He₂³⁺ along a magnetic field of 2.4e8 T

Nuclei of charges 2 and 2 are fixed on the z axis at −0.15 and 0.15, at distances r₁ and r₂ from the electron. In atomic units the nonrelativistic electron has H = ½(p + A)² − 500 − 2/r₁ − 2/r₂, with A = 500(−y, x, 0), so B = 1000, and the lowest Landau level is at 0. In the 3D continuum, enclose E, the lowest level with L_z = −1.

Bounds, including those on constants and percentages, are rounded outwards (lower ones down, upper ones up), as are the least and greatest depths. Gaps and percentages come from the printed numbers.

A share 0.062 of p²/2 holds the united charge's level n = 2 at −2/0.062, and lowers the Landau level by 1000(1 − √0.938) ≈ 31.5, so E ≥ −63.8.

The Landau level n costs 1000n. Let Vₙ(z) be the attraction's element between levels 0 and n. A unit charge at the origin has V₀ = √500·[(1 − 2ζ²)g + 2ζ]/2, with ζ = √500·|z| and g = √π exp(ζ²) erfc ζ. That peaks at ½√(500π) ≤ 19.9, where (Vₙ/V₀)² = 1/8, 3/64 and 25/1024 for n = 1, 2, 3, and falls as 1/|z| − 0.002/|z|³. On n ≥ 1, a computed matrix norm gives 1/r ≤ 0.73n√B, so the attraction uses at most 4·0.73/√1000 ≤ 0.093 of those levels' cost. Completing the square on them puts E between the lowest levels of the 1D wells V₀ (of all the nuclei) and
  W = V₀ + Y/0.907,  Y = Σ Vₙχₙ over all n ≥ 1.
Freezing z gives χₙ = Vₙ/(1000n), and Schur's test allows the smoothed χₙ = (1000n + ½p_z²)⁻¹Vₙ. The table's Y is summed from unrounded Vₙ.
z | axial attraction | V₀ | V₁ | V₂ | frozen Y | smoothed Y
0 | 26.7 | 24.7 | 1.21 | 0.14 | 0.0015 | 0.0018
0.15 | ∞ | 46.2 | 14.1 | 8.6 | 0.26 | 0.19
0.165 | 140 | 43.1 | 11.6 | 6.3 | 0.16 | 0.14
0.18 | 72.7 | 38.1 | 8.10 | 3.7 | 0.074 | 0.074
0.21 | 38.9 | 29.5 | 3.79 | 1.2 | 0.015 | 0.018
0.27 | 21.4 | 19.6 | 1.05 | 0.16 | 0.0011 | 0.0014
0.45 | 10.0 | 9.84 | 0.108 | 0.0036 | 1.2e-5 | 1.2e-5
1.35 | 3.00 | 3.00 | 0.00246 | 5.5e-6 | 6.1e-9 | 6.1e-9

The nodes of u″ = −q²u, q² = 2(depth + ε), count the levels below ε. Take ε = −28.7 with the frozen W's greatest depth in each step, and ε = −22.9 with V₀'s least. Start from u′(0) = 0, by symmetry, and carry q and u′/u unrounded.
z | greatest | q | final u′/u | least | q | final u′/u
0 to 0.06 | 27.7 | 1.41i | 0.120 | 24.6 | 1.84 | −0.205
0.06 to 0.08 | 30.4 | 1.84 | 0.0516 | 27.6 | 3.07 | −0.395
0.08 to 0.11 | 36.7 | 4.00 | −0.430 | 30.2 | 3.82 | −0.845
0.11 to 0.13 | 42.5 | 5.25 | −0.993 | 36.5 | 5.22 | −1.41
0.13 to 0.15 | 46.5 | 5.97 | −1.74 | 42.2 | 6.21 | −2.25
0.15 to 0.18 | 46.5 | 5.97 | −2.98 | 38 | 5.50 | −3.40
0.18 to 0.2 | 38.2 | 4.36 | −3.57 | 31.9 | 4.24 | −4.04
0.2 to 0.23 | 32.1 | 2.61 | −4.23 | 25.2 | 2.14 | −4.75
0.23 to 0.27 | 25.4 | 2.57i | −4.78 | 19.5 | 2.61i | −5.53
0.27 to 0.35 | 19.6 | 4.27i | −5.34 | 13.4 | 4.36i | −7.07
Beyond 0.35 the depths 13.6 and 0 add a node if u′/u < −5.50 and −6.77. With 0 and 1 nodes in z > 0, −28.7 ≤ E ≤ −22.9.

With fine steps, and χ₁ to χ_N smoothed and used in the trial f(z)(|0⟩ + Σχₙ|n⟩):
N | lower | upper | gap/binding | seconds
0 | −25.930 | −25.878 | 0.20% | 0.5
1 | −25.925 | −25.910 | 0.058% | 0.5
3 | −25.9240 | −25.9159 | 0.031% | 0.5
10 | −25.9239 | −25.9170 | 0.027% | 0.5
40 | −25.9239 | −25.9170 | 0.027% | 0.5
Relative gaps use the electron's binding energy at the best upper bound, 25.917, or about 705 eV. The adiabatic approximation, which keeps V₀ alone, has its level between −25.8799 and −25.8786. So the fine steps account for a gap of at most 0.0051%, and that approximation misses between 0.14% and 0.18% of the binding. The binding energy is overstated 2.5 times by the shared kinetic energy.

The adiabatic state has ⟨V₀⟩ ≈ 29.9 and √⟨z²⟩ ≈ 0.184 (uncertified), and rms distance from the axis √(4/1000) ≈ 0.0632.

At spacing R the nuclei repel with 4/R:
R | E from | to | total from | to
0.075 | −34.260 | −34.242 | 19.073 | 19.092
0.15 | −31.379 | −31.366 | −4.713 | −4.699
0.225 | −28.450 | −28.440 | −10.673 | −10.662
0.3 | −25.924 | −25.917 | −12.591 | −12.583
0.45 | −22.194 | −22.187 | −13.306 | −13.298
0.6 | −19.800 | −19.794 | −13.134 | −13.127
1.2 | −16.292 | −16.287 | −12.959 | −12.953
So the total has a local minimum between R = 0.3 and 0.6. A lone He⁺ with L_z = −1 has its lowest level between −14.436 and −14.432, below every total here.